The second electron miniband of a nonpolar GaN/AlGaN superlattice with six layers in 8.1 nm

At zero in-plane momentum, an electron's envelope u(z) has H = −(d/dz) p (d/dz) + V, with p = (38.1/m) meV nm² for a relative mass m. These model layers repeat without end:

layer | material | d (nm) | V (meV) | m
1 | Al0.25Ga0.75N | 0.8 | 400 | 0.23
2 | GaN | 2 | 0 | 0.2
3 | Al0.25Ga0.75N | 0.8 | 400 | 0.23
4 | GaN | 1.5 | 0 | 0.2
5 | Al0.25Ga0.75N | 1.5 | 400 | 0.23
6 | GaN | 1.5 | 0 | 0.2

Enclose miniband 2 for all Bloch vectors, in meV.

All bounds are rounded outwards (lower ones down, upper ones up). Widths, gaps and percentages come from the printed bounds.

A free (Neumann) cut lets u jump, so it can only lower the levels. A hard (Dirichlet) one forces u = 0, and can only raise them. Neither leaves any dependence on the Bloch vector. Cutting all six interfaces leaves boxes with levels V + p(jπ/d)², from j = 0 if free and j = 1 if hard. Here p ≈ 165.652, 190.50, 165.652, 190.50, 165.652, 190.50 and pπ²/d² ≈ 2554.6, 470.04, 2554.6, 835.63, 726.63, 835.63. Rounded outwards, the free levels start 0, 0, 0 and the hard ones 471, 836, 836.

Cutting through the middles of layers 1, 3 and 5 leaves three wells.

between layers | lowest free levels ≥ | lowest hard levels ≤
1 and 3 | 93.0, 438.4 | 237.5, 955.6
3 and 5 | 139.7, 550.2 | 295.7, 1157.4
5 and 1 | 139.7, 550.2 | 295.7, 1157.4

Sorted, these put miniband 2 in [139.7, 295.7] and miniband 3 above 139.7, which doesn't separate them.

Each level is certified by a count. A layer's solution with end values u and w gives ⟨H − E⟩ = a(u² + w²) − 2buw, where q = √(|E − V|/p), a = pq cot qd and b = pq/sin qd (hyperbolic if E < V). Adding these forms gives an exact Schur complement, a cyclic matrix in which neighbouring interfaces couple by −b (the last by +b if u is antiperiodic). So the levels below E number Σ ⌊qd/π⌋, over layers with E > V, plus that matrix's negative pivots (Wittrick–Williams).

By Floquet theory the bottom of miniband 2 is the second antiperiodic level. At E = 173.3, with p and q unrounded in the later columns:

layer | E − V | q | qd | a | b
1 | −226.7 | 1.1698 | 0.936 | 264.259 | 179.665
2 | 173.3 | 0.9538 | 1.908 | −63.615 | 192.511
3 | −226.7 | 1.1698 | 0.936 | 264.259 | 179.665
4 | 173.3 | 0.9538 | 1.431 | 25.626 | 183.495
5 | −226.7 | 1.1698 | 1.755 | 205.737 | 69.097
6 | 173.3 | 0.9538 | 1.431 | 25.626 | 183.495

From the interface before layer 1, the diagonal is 289.885, 200.644, 200.644, 289.885, 231.363, 231.363 and the corner entry 183.495. These rounded entries have pivots 290, 89.3, −214, 440, 155, 0.44, of the same signs as the exact ones, so the count is 0 + 1 = 1 and the bottom is above 173.3.

The top of miniband 2 is the second periodic level. At E = 215:

layer | E − V | q | qd | a | b
1 | −185 | 1.0568 | 0.845 | 254.197 | 184.311
2 | 215 | 1.0624 | 2.125 | −125.175 | 237.963
3 | −185 | 1.0568 | 0.845 | 254.197 | 184.311
4 | 215 | 1.0624 | 1.594 | −4.604 | 202.432
5 | −185 | 1.0568 | 1.585 | 190.404 | 74.887
6 | 215 | 1.0624 | 1.594 | −4.604 | 202.432

From the interface before layer 1, the diagonal is 249.593, 129.022, 129.022, 249.593, 185.800, 185.800 and the corner entry −202.432. These rounded entries have pivots 250, −7.1, 8125, 245, 18.8, −0.56, of the same signs as the exact ones, so the count is 0 + 2 = 2 and the top is below 215.

Bisecting on the same count gives the levels for each choice of cut:

cut at | bottom ≥ | top ≤ | excess over the last row's width | time
every interface | 0 | 836 | 1911% | –
every barrier | 139.7 | 295.7 | 275% | 0.2 s
middle of layer 1 only | 151.3 | 227.9 | 84% | 36 ms on average
middle of layer 2 only | 122.6 | 215.0 | 122% | –
middle of layer 3 only | 151.3 | 227.9 | 84% | –
middle of layer 4 only | 171.3 | 223.0 | 24% | –
middle of layer 5 only | 173.37 | 214.94 | none to these digits | –
middle of layer 6 only | 171.3 | 223.0 | 24% | –
no cut | 173.37 | 214.94 | – | 37 ms

The free cut in layer 1 loses about 22 at the bottom. Adding γu² just after it and subtracting γu² just before it changes nothing in the uncut crystal, but makes the bound 168.78 at γ = −83, 173.36 at γ = −170 and 166.94 at γ = −330 meV nm. These γ are chosen from the uncut crystal's edge state, as about half, once and twice its p(du/dz)/u ≈ −165 there.

With no cut, the bottom is also at most 173.38 and the top at least 214.93, so the width lies in [41.55, 41.57]. Miniband 1 ends in [122.68, 122.69], so the gap below lies in [50.68, 50.70]. Miniband 3 starts in [227.88, 227.89], so the gap above lies in [12.94, 12.96].